A copper complex with 11 nuclei, in a field

An electron spin 1/2 has H = 100 Sᶻ + Σ A S·I (model values, MHz) with 4 × ³⁵Cl (I = 3/2, A = 5), 1 × ³⁵Cl (I = 3/2, A = 3), 1 × ¹H (I = 1/2, A = −2), 4 × ¹H (I = 1/2, A = −24) and 1 × ⁶³Cu (I = 3/2, A = −30). Bound the lowest energy E at M = Sᶻ + Σ Iᶻ = −8, 0 and 8.

Bounds are rounded outwards (lower ones down, upper ones up), and the pieces' minima and the coefficients in Hψ/ψ are rounded down. Gains and percentages come from the printed bounds.

A star of bonds has no sign problem, so by Perron–Frobenius each group's total spin K is maximal in the lowest state, K = (6, 3/2, 1/2, 2, 3/2). Give each a piece A S·K + βSᶻ − μm, with m = Sᶻ + Kᶻ. These sum to H − μM if Σβ = 100 + 4μ, and then E ≥ μM + the sum of their minima. Their lower Breit–Rabi levels are −A/4 − μm − ½√(A²(K+½)² + 2Aβm + β²), or AK/2 ± β/2 − μm in the stretched states m = ±(K+½). With μ = 0, β = (73, 27, 0, 0, 0) gives E ≥ −52.241 − 15.974 − 0.500 − 24.000 − 22.500 = −115.215 at every M.

Barta's bound is E ≥ min Hψ/ψ for any ψ > 0, with the off-diagonal elements made negative. View a group as 2K qubits with n up, and take ψ = Π zⁿ. To the diagonal energy, flip-flops add −Σ|A|z(2K − n)/2 with the electron up, and −Σ|A|n/(2z) with it down.

M = −8. The basis state Sᶻ = −1/2, Kᶻ = (−2, −3/2, −1/2, −2, −3/2) gives E ≤ −(100 − 5×2 − 3×3/2 + 2×1/2 + 24×2 + 30×3/2)/2 = −89.75. With μ = −2.78 the minima are:
  A = 5, β = 106.98, at m = −7/2: −1.25 − 9.73 − ½√(32.5² − 3744.3 + 106.98²) ≥ −57.769
  A = 3, β = 7, at m = −2 (stretched): 2.25 − 3.5 − 5.56 ≥ −6.810
  A = −2, β = −3.5, at m = −1 (stretched): −0.5 + 1.75 − 2.78 ≥ −1.530
  A = −24, β = −11.8, at m = −5/2 (stretched): −24 + 5.9 − 6.95 ≥ −25.050
  A = −30, β = −9.8, at m = −2 (stretched): −22.5 + 4.9 − 5.56 ≥ −23.160
So E ≥ −57.769 − 6.810 − 1.530 − 25.050 − 23.160 + 22.24 = −92.079. With z = (2.888, 0.804, 0.2291, 0.781, 0.8247), Hψ/ψ is at least:
  electron up, Σn = 3: −85.337 + 9.72n₁ + 2.706n₂ − 0.771n₃ − 2.628n₄ − 2.63n₅, least at (0, 0, 0, 0, 3): −93.227
  electron down, Σn = 4: −79.75 − 3.366n₁ − 3.366n₂ − 3.365n₃ − 3.365n₄ − 3.189n₅, least at (4, 0, 0, 0, 0): −93.214
So E ≥ −93.227 by Barta. Diagonalizing 83 states certifies [−92.06014, −92.06013], with ⟨Kᶻ⟩ ≈ (−2.21, −1.42, −0.50, −1.94, −1.45).

M = 0. The basis state Sᶻ = −1/2, Kᶻ = (6, −3/2, −1/2, −2, −3/2) gives E ≤ −(100 + 5×6 − 3×3/2 + 2×1/2 + 24×2 + 30×3/2)/2 = −109.75. With μ = −1.94 the minima are:
  A = 5, β = 92.7, at m = 9/2: −1.25 + 8.73 − ½√(32.5² + 4171.5 + 92.7²) ≥ −51.302
  A = 3, β = 17.84, at m = −1: −0.75 − 1.94 − ½√(6² − 107.04 + 17.84²) ≥ −10.552
  A = −2, β = −2.6, at m = 0: 0.5 − ½√(2² + 2.6²) ≥ −1.141
  A = −24, β = −8.6, at m = −5/2 (stretched): −24 + 4.3 − 4.85 ≥ −24.550
  A = −30, β = −7.1, at m = −1: 7.5 − 1.94 − ½√(60² − 426 + 7.1²) ≥ −22.832
So E ≥ −51.302 − 10.552 − 1.141 − 24.550 − 22.832 = −110.377. With z = (3.6, 1, 1, 1, 1), Hψ/ψ is at least:
  electron up, Σn = 11: −126.75 + 11.5n₁ + 3n₂, least at (0, 3, 1, 4, 3): −117.75
  electron down, Σn = 12: −79.75 − 3.195n₁ − 3n₂, least at (12, 0, 0, 0, 0): −118.09
So E ≥ −118.09 by Barta. Diagonalizing 320 states certifies [−110.3571, −110.3570], with ⟨Kᶻ⟩ ≈ (5.85, −1.38, −0.50, −1.98, −1.49).

M = 8. The basis state Sᶻ = −1/2, Kᶻ = (6, 3/2, 1/2, 2, −3/2) gives E ≤ −(100 + 5×6 + 3×3/2 − 2×1/2 − 24×2 + 30×3/2)/2 = −65.25. With μ = 9.3 the minima are:
  A = 5, β = −7, at m = 11/2: −1.25 − 51.15 − ½√(32.5² − 385 + 7²) ≥ −65.819
  A = 3, β = 4, at m = 1: −0.75 − 9.3 − ½√(6² + 24 + 4²) ≥ −14.409
  A = −2, β = 10.2, at m = 1 (stretched): −0.5 + 5.1 − 9.3 ≥ −4.700
  A = −24, β = 73, at m = −1/2: 6 + 4.65 − ½√(60² + 1752 + 73²) ≥ −41.025
  A = −30, β = 57, at m = 0: 7.5 − ½√(60² + 57²) ≥ −33.880
So E ≥ −65.819 − 14.409 − 4.700 − 41.025 − 33.880 + 74.4 = −85.433. With z = (9.414, 16.36, 27.04, 3.17, 2.21), Hψ/ψ is at least:
  electron up, Σn = 19: −554.94 + 26.035n₁ + 26.04n₂ + 26.04n₃ + 26.04n₄ + 18.15n₅, least at (12, 3, 1, 0, 3): −83.91
  electron down, Σn = 20: −79.75 − 2.766n₁ − 1.592n₂ + 0.963n₃ + 8.214n₄ + 8.212n₅, least at (12, 3, 1, 1, 3): −83.905
So E ≥ −83.91 by Barta. Diagonalizing 83 states certifies [−80.2529, −80.2528], with ⟨Kᶻ⟩ ≈ (5.94, 1.49, 0.50, 0.54, −0.08).

Each bound's distance from the upper end of E's enclosure, relative to that end's gain below the basis state. The last two bounds optimize a log ψ that is quadratic in the n's:
M | gain | pieces | Barta | quadratic, lower | quadratic, upper
−8 | 2.31013 | 0.82% | 51% | −92.06030 (<0.01%) | −92.06012 (<0.01%)
0 | 0.607 | 3.3% | 1274% | −110.453 (16%) | −110.3555 (0.25%)
8 | 15.0028 | 35% | 24% | −80.63 (2.5%) | −80.2502 (0.017%)